Exactly solvable pieces for the spin-1 Heisenberg model on the bilayer triakis triangular lattice, J = (−1, 2/3, −1/4, −3/4)

Spins 1 sit on the infinite bilayer triakis triangular lattice. Its 2D cell has six sites (A1, A2, B1 to B4), and A1(1,0) is A1 shifted by (1,0) cells. Each cell's 21 bonds form four symmetry classes:
class 1, J₁ = −1: A1–A1(1,0), A1–A1(0,1), A1–A1(1,−1), A2–A2(1,0), A2–A2(0,1), A2–A2(1,−1) (in a layer, making separate nets)
class 2, J₂ = 2/3: A1–B1, A1–B1(0,−1), A1–B1(1,−1), A1–B3, A1–B3(−1,0), A1–B3(0,−1), A2–B2, A2–B2(0,−1), A2–B2(1,−1), A2–B4, A2–B4(−1,0), A2–B4(0,−1) (in a layer, making separate nets)
class 3, J₃ = −1/4: A1–A2 (rungs, making dimers)
class 4, J₄ = −3/4: B1–B2, B3–B4 (rungs, making dimers)
H = Σ J Sᵢ·Sⱼ counts each bond once, with ħ = 1. Bound the ground-state energy per site, e.

Decimal bounds are rounded outwards (lower ones down, upper ones up). Gaps and percentages come from the printed numbers.

Let cₖ be the mean of ⟨S·S⟩ over class k. The classes have 1, 2, 1/6 and 1/3 bonds per site, so e = −c₁ + (4/3)c₂ − (1/24)c₃ − (1/4)c₄. An operator inequality on a small piece, averaged over its symmetry copies, constrains c₁, c₂, c₃ and c₄ in any state. Minimizing e under such constraints gives a lower bound. A piece's sites are numbered as listed, and a sum of spins shares its letter with its quantum number.

Single bonds allow −2 ≤ c₁, c₂, c₃, c₄ ≤ 1, so e ≥ −95/24, with the optimum c = (1, −2, 1, 1).

Stars.
(a) On the six-arm star {A1, B1, B3, B1(0,−1), B3(−1,0), B3(0,−1), B1(1,−1)}, K = S₂+…+S₇ and T = S₁+K give S₁·K = (1/2)T(T+1) − (1/2)K(K+1) − 1, with minimum −7 at (K, T) = (6, 5) (next −6 at (5, 4), then −5 at (4, 3)). Its six bonds of class 2 give 6c₂ ≥ −7, which the last optimum's −12 violates.
By c₁ ≤ 1, c₃ ≤ 1, c₄ ≤ 1 and (a), e = (−c₁) + (1/24)(−c₃) + (1/4)(−c₄) + (2/9)(6c₂) ≥ −1 − 1/24 − 1/4 − 14/9 = −205/72, now at c = (1, −7/6, 1, 1).

Simplices gain nothing, as c = (1, −7/6, 1, 1) still satisfies all 3 inequalities kept for these pieces, which aren't listed here.

Complete multipartite pieces.
(b) On the square {A1, A1(1,0), B3, B1(1,−1)} (opposite corners first), K = S₁+S₂, L = S₃+S₄ and T = K+L give K·L = (1/2)T(T+1) − (1/2)L(L+1) − (1/2)K(K+1), with minimum −6 at (K, L, T) = (2, 2, 0) (next −5 at (2, 2, 1)). Its four bonds of class 2 give 4c₂ ≥ −6, which the last optimum's −14/3 satisfies.
They gain nothing, as c = (1, −7/6, 1, 1) still satisfies all 7 inequalities kept for these pieces. The others aren't listed here.

Pieces with weighted inner bonds.
(c) On the tailed triangle {B1, A1(0,1), A1, A1(−1,1)}, K = S₃+S₄, L = S₂+K and T = S₁+L give 2S₁·L + S₃·S₄ = T(T+1) − L(L+1) + (1/2)K(K+1) − 4, with minimum −7 at (K, L, T) = (1, 2, 1) and (2, 3, 2) (next −6 at (0, 1, 0)). Its bonds 3–4 (class 1) and 1–2, 1–3, 1–4 (class 2), counted with their weights, give c₁ + 6c₂ ≥ −7, which the last optimum's −6 satisfies.
They gain nothing, as c = (1, −7/6, 1, 1) still satisfies all 82 inequalities kept for these pieces. The others aren't listed here.

Trial states give upper bounds.
Put B1, B2, B3 and B4 down and A1 and A2 up in every cell. Then 0 of 6, 12 of 12, 0 of 1 and 0 of 2 bonds are antiparallel, so c = (1, −1, 1, 1) and e ≤ −21/8 = −2.625.
On each antiparallel bond, with i up and j down, now apply exp(−2iθ SˣᵢSʸⱼ), and write s = sin θ, u = cos θ. These gates commute, and a partner of spin S shortens a site's mean spin by u^(2S). Summing 2S over a site's partners gives m = 12 (A1, A2) and 6 (B1, B2, B3, B4). With g = uᵐ⁻¹, a gated bond's ⟨S·S⟩ is multiplied by gᵢgⱼ + s(gᵢ + gⱼ), and any other's by u^(2S) for each partner that its ends don't share:
  c₁ = u¹⁶
  c₂ = −u¹⁶ − su⁵ − su¹¹
  c₃ = u²⁴
  c₄ = u¹²
At s = 0.06, c ≈ (0.9716, −1.0898, 0.9576, 0.9786) and e ≤ −2.7092.

Each row keeps the pieces above it, except in the last column. Gaps run from the exact fractions above to the −2.7092 of the gated state, relative to its magnitude.
pieces added | inequalities kept for these pieces (the strongest for each left side) | e ≥ | gap | e ≥ from these and single bonds
single bonds | 8 | −3.9584 | 46% | −3.9584
stars | 16 | −2.8473 | 5.1% | −2.8473
simplices | 3 | −2.8473 | 5.1% | −3.9584
complete multipartite pieces | 7 | −2.8473 | 5.1% | −3.2917
pieces with weighted inner bonds | 82 | −2.8473 | 5.1% | −3.0695
The last column also rests on:
  for complete multipartite pieces, e = (−c₁) + (1/24)(−c₃) + (1/4)(−c₄) + (1/3)(4c₂) ≥ −1 − 1/24 − 1/4 − 2 = −79/24
  for pieces with weighted inner bonds, e = (11/9)(−c₁) + (1/24)(−c₃) + (1/4)(−c₄) + (2/9)(c₁ + 6c₂) ≥ −11/9 − 1/24 − 1/4 − 14/9 = −221/72
Of the inequalities kept in all rows together, 105 aren't printed above, as no bound in the table needs them.

So −2.8473 ≤ e ≤ −2.7092. The gated state leaves slack 0.0284 in c₁ ≤ 1, 0.0424 in c₃ ≤ 1, 0.0214 in c₄ ≤ 1 and 0.4612 in (a). Multiplied by 1, 1/24, 1/4 and 2/9, that is 21%, 1%, 4% and 74% of the gap of 0.1381. With e ≤ −2.7092, the inequalities above force c₁ ≥ 0.861; −1.167 ≤ c₂ ≤ −1.063; c₄ ≥ 0.447. Separable pairs have c₂ ≥ −1, so there are entangled bonds in class 2.